Concavity in a coupling for the Ising model in a tilted field on a square

The bonds ⟨ij⟩ are 1–2, 1–4, 2–3, 3–4. With Pauli matrices, H = Σ J ZᵢZⱼ − Σ h Xᵢ − Σ b Zᵢ. Bound the lowest eigenvalue E(h) over the whole range given, and at its midpoint the ground-state mean O of dH/dh, which is −Σ Xᵢ.
  (a) J = 2; b = 2; 2 ≤ h ≤ 4
  (b) J = −1; b = 1; 1 ≤ h ≤ 3
  (c) J = 2; b = 3; 2 ≤ h ≤ 6
  (d) J = 1; b = 3; 2 ≤ h ≤ 4

Bounds are rounded outwards (lower ones down, upper ones up). Percentages come from the rounded numbers as printed.

(a) No off-diagonal element is positive, so by Perron–Frobenius some ground state is nonnegative and has every symmetry. Up to the site permutations (1 2 3 4) and (1 3), the amplitudes (with their weights) are ψ₁ on ↑↑↑↑ (1), ψ₂ on ↓↑↑↑ (4), ψ₃ on ↓↓↑↑ (4), ψ₄ on ↓↑↓↑ (2), ψ₅ on ↓↓↓↑ (4), ψ₆ on ↓↓↓↓ (1). The weight w counts the configurations that share an amplitude. H is symmetric for the squared norm Σ wψ², and ⟨H⟩ = Σ wψ(Hψ)/Σ wψ². On the amplitudes, H acts as
  (Hψ)₁ = −4hψ₂
  (Hψ)₂ = −hψ₁ − 4ψ₂ − 2hψ₃ − hψ₄
  (Hψ)₃ = −2hψ₂ − 2hψ₅
  (Hψ)₄ = −2hψ₂ − 8ψ₄ − 2hψ₅
  (Hψ)₅ = −2hψ₃ − hψ₄ + 4ψ₅ − hψ₆
  (Hψ)₆ = −4hψ₅ + 16ψ₆

For any positive ψ, the lowest level is a weighted average of the entry-by-entry ratios Hψ/ψ, as the overlap of ψ with that nonnegative ground state shows. So the least ratio is a lower bound (Barta). Barta's bound at the two ends:
  at h = 2, ψ = (24, 33, 17, 59, 13, 4) gives Hψ = (−264, −366, −184, −656, −142, −40) and E ≥ −656/59 ≥ −11.12
  at h = 4, ψ = (33, 37, 25, 45, 19, 9) gives Hψ = (−592, −660, −448, −808, −340, −160) and E ≥ −808/45 ≥ −17.96
A minimum of linear functions is concave, so in between E lies above the chord through these bounds: E ≥ −4.28 − 3.42h.

The trial state (9, 11, 7, 15, 5, 2) gives
  E ≤ [−1936 − 3600 + 400 + 64 + (−396 − 1672 − 896 − 960 − 620 − 40)h]/(81 + 484 + 196 + 450 + 100 + 4) = (−5072 − 4584h)/1315,
so −14.540 ≤ E(3) ≤ −14.31. The midpoint's ground state is a trial state at both ends, so E(midpoint ± s) ≤ E(midpoint) ± sO. Thus (−17.96 + 14.31) ≤ O ≤ (−14.31 + 11.12), or −3.650 ≤ O ≤ −3.190. Numerically (uncertified) E(3) ≈ −14.320 and O ≈ −3.464, so the range is 13% of |O|.

(b) Now
  (Hψ)₁ = −8ψ₁ − 4hψ₂
  (Hψ)₂ = −hψ₁ − 2ψ₂ − 2hψ₃ − hψ₄
  (Hψ)₃ = −2hψ₂ − 2hψ₅
  (Hψ)₄ = −2hψ₂ + 4ψ₄ − 2hψ₅
  (Hψ)₅ = −2hψ₃ − hψ₄ + 2ψ₅ − hψ₆
  (Hψ)₆ = −4hψ₅

Barta's bound at the two ends:
  at h = 1, ψ = (58, 10, 3, 2, 1, 1) gives Hψ = (−504, −86, −22, −14, −7, −4) and E ≥ −252/29 ≥ −8.69
  at h = 3, ψ = (51, 24, 15, 12, 10, 9) gives Hψ = (−696, −327, −204, −156, −133, −120) and E ≥ −232/17 ≥ −13.65
The chord gives E ≥ −6.21 − 2.48h.

The trial state (15, 5, 2, 2, 1, 1) gives
  E ≤ [−1800 − 200 + 32 + 8 + (−300 − 420 − 96 − 48 − 28 − 4)h]/(225 + 100 + 16 + 8 + 4 + 1) = (−1960 − 896h)/354,
so −11.170 ≤ E(2) ≤ −10.59. The ends then give (−13.65 + 10.59) ≤ O ≤ (−10.59 + 8.69), or −3.060 ≤ O ≤ −1.900. Numerically E(2) ≈ −10.622 and O ≈ −2.535, so the range is 46% of |O|.

(c) Now
  (Hψ)₁ = −4ψ₁ − 4hψ₂
  (Hψ)₂ = −hψ₁ − 6ψ₂ − 2hψ₃ − hψ₄
  (Hψ)₃ = −2hψ₂ − 2hψ₅
  (Hψ)₄ = −2hψ₂ − 8ψ₄ − 2hψ₅
  (Hψ)₅ = −2hψ₃ − hψ₄ + 6ψ₅ − hψ₆
  (Hψ)₆ = −4hψ₅ + 20ψ₆

Barta's bound at the two ends:
  at h = 2, ψ = (46, 46, 19, 56, 11, 3) gives Hψ = (−552, −556, −228, −676, −128, −28) and E ≥ −278/23 ≥ −12.09
  at h = 6, ψ = (56, 52, 35, 51, 25, 13) gives Hψ = (−1472, −1374, −924, −1332, −654, −340) and E ≥ −687/26 ≥ −26.43
The chord gives E ≥ −4.92 − 3.585h.

The trial state (15, 14, 8, 14, 5, 2) gives
  E ≤ [−900 − 4704 − 3136 + 600 + 80 + (−840 − 2520 − 1216 − 1064 − 640 − 40)h]/(225 + 784 + 256 + 392 + 100 + 4) = (−8060 − 6320h)/1761,
so −19.260 ≤ E(4) ≤ −18.93. The ends then give (−26.43 + 18.93)/2 ≤ O ≤ (−18.93 + 12.09)/2, or −3.750 ≤ O ≤ −3.420. Numerically E(4) ≈ −18.934 and O ≈ −3.607, so the range is 9.1% of |O|.

(d) Now
  (Hψ)₁ = −8ψ₁ − 4hψ₂
  (Hψ)₂ = −hψ₁ − 6ψ₂ − 2hψ₃ − hψ₄
  (Hψ)₃ = −2hψ₂ − 2hψ₅
  (Hψ)₄ = −2hψ₂ − 4ψ₄ − 2hψ₅
  (Hψ)₅ = −2hψ₃ − hψ₄ + 6ψ₅ − hψ₆
  (Hψ)₆ = −4hψ₅ + 16ψ₆

Barta's bound at the two ends:
  at h = 2, ψ = (59, 32, 12, 18, 5, 2) gives Hψ = (−728, −394, −148, −220, −58, −8) and E ≥ −728/59 ≥ −12.34
  at h = 4, ψ = (55, 38, 21, 27, 12, 6) gives Hψ = (−1048, −724, −400, −508, −228, −96) and E ≥ −1048/55 ≥ −19.06
The chord gives E ≥ −5.62 − 3.36h.

The trial state (13, 8, 4, 5, 2, 1) gives
  E ≤ [−1352 − 1536 − 200 + 96 + 16 + (−416 − 832 − 320 − 200 − 112 − 8)h]/(169 + 256 + 64 + 50 + 16 + 1) = (−2976 − 1888h)/556,
so −15.700 ≤ E(3) ≤ −15.53. The ends then give (−19.06 + 15.53) ≤ O ≤ (−15.53 + 12.34), or −3.530 ≤ O ≤ −3.190. Numerically E(3) ≈ −15.550 and O ≈ −3.374, so the range is 10% of |O|.